Bazley's bounds for two anyons with statistics parameter 1/2 in a trap, with Lorentzian repulsion

Two anyons in a plane gain the phase exp(iπα), α = 1/2, on exchange, and their wavefunction vanishes at contact. They have H = ½(p₁² + p₂² + r₁² + r₂²) + V in oscillator units, with V = 30/(0.25 + r²) at distance r. E is the lowest level with relative angular momentum −2 + α and an unexcited centre of mass.

Bounds are rounded outwards (lower ones down, upper ones up). Gaps come from the printed numbers.

Write the state as f(r) times the free r^(3/2) exp(−r²/4). On f, H = 7/2 + K + V, and means ⟨…⟩ have the weight r⁴ exp(−r²/2). Here Krᵏ = k rᵏ − k(k + 3) rᵏ⁻², so Kr² = −10 + 2r² and Kr⁴ = −28r² + 4r⁴. ⟨Krᵏ⟩ = 0 gives ⟨r²⟩ = 5, ⟨r⁴⟩ = 35, ⟨r⁶⟩ = 315, ⟨r⁸⟩ = 3465 and ⟨r¹⁰⟩ = 45045.

K has eigenfunctions f₀ = 1, f₁ = 1 − (1/5)r² and f₂ = 1 − (2/5)r² + (1/35)r⁴, at 0, 2 and 4, and ⟨f₁²⟩ = ⟨1 − (2/5)r² + (1/25)r⁴⟩ = 1 − 2 + 7/5 = 2/5 and ⟨f₂²⟩ = ⟨1 − (4/5)r² + (38/175)r⁴ − (4/175)r⁶ + (1/1225)r⁸⟩ = 1 − 4 + 38/5 − 36/5 + 99/35 = 8/35. If P projects on the first n, Schwarz's inequality gives Bazley's V ≥ P(PV⁻¹P)⁻¹P. K plus this smaller operator is an n × n matrix with all other levels untouched, so its levels are lower bounds. V⁻¹ = (0.25 + r²)/30 needs
⟨f₀|0.25 + r²|f₀⟩ = ⟨1/4 + r²⟩ = 1/4 + 5 = 21/4
⟨f₀|0.25 + r²|f₁⟩ = ⟨1/4 + (19/20)r² − (1/5)r⁴⟩ = 1/4 + 19/4 − 7 = −2
⟨f₁|0.25 + r²|f₁⟩ = ⟨1/4 + (9/10)r² − (39/100)r⁴ + (1/25)r⁶⟩ = 1/4 + 9/2 − 273/20 + 63/5 = 37/10
⟨f₀|0.25 + r²|f₂⟩ = ⟨1/4 + (9/10)r² − (11/28)r⁴ + (1/35)r⁶⟩ = 1/4 + 9/2 − 55/4 + 9 = 0
⟨f₁|0.25 + r²|f₂⟩ = ⟨1/4 + (17/20)r² − (401/700)r⁴ + (3/28)r⁶ − (1/175)r⁸⟩ = 1/4 + 17/4 − 401/20 + 135/4 − 99/5 = −8/5
⟨f₂|0.25 + r²|f₂⟩ = ⟨1/4 + (4/5)r² − (261/350)r⁴ + (37/175)r⁶ − (111/4900)r⁸ + (1/1225)r¹⁰⟩ = 106/35.
Normalized, V⁻¹ ≈ [[0.1750, −0.1054, 0], [−0.1054, 0.3083, −0.1764], [0, −0.1764, 0.4417]], which is inverted before rounding.
n = 1 gives the level 30/(21/4) ≈ 5.714, but f₁ stays at 2, so only E − 7/2 ≥ 2.
For n = 2, inverting and adding K gives [[7.196, 2.460], [2.460, 6.084]], with lowest eigenvalue 6.64 − √(0.556² + 2.460²) ≈ 4.118, but f₂ stays at 4, so only E − 7/2 ≥ 4.
For n = 3, inverting and adding K gives [[7.795, 3.454, 1.379], [3.454, 7.734, 2.290], [1.379, 2.290, 7.179]], with lowest eigenvalue 4.108 < 6, so E − 7/2 ≥ 4.108.

Rayleigh–Ritz in the same functions gives upper bounds. Here are the bounds on E − 7/2, with gaps relative to V's shift of this level, about 4.11.
n | lower | upper | gap
1 | 2.000 | 8.596 | 160%
2 | 4.000 | 4.438 | 11%
4 | 4.108413 | 4.108429 | 0.00039%
8 | 4.10842072 | 4.10842085 | 3.2×10⁻⁶%
16 | 4.1084208003 | 4.1084208016 | 3.2×10⁻⁸%
Altogether 7.6084208003 ≤ E ≤ 7.6084208016.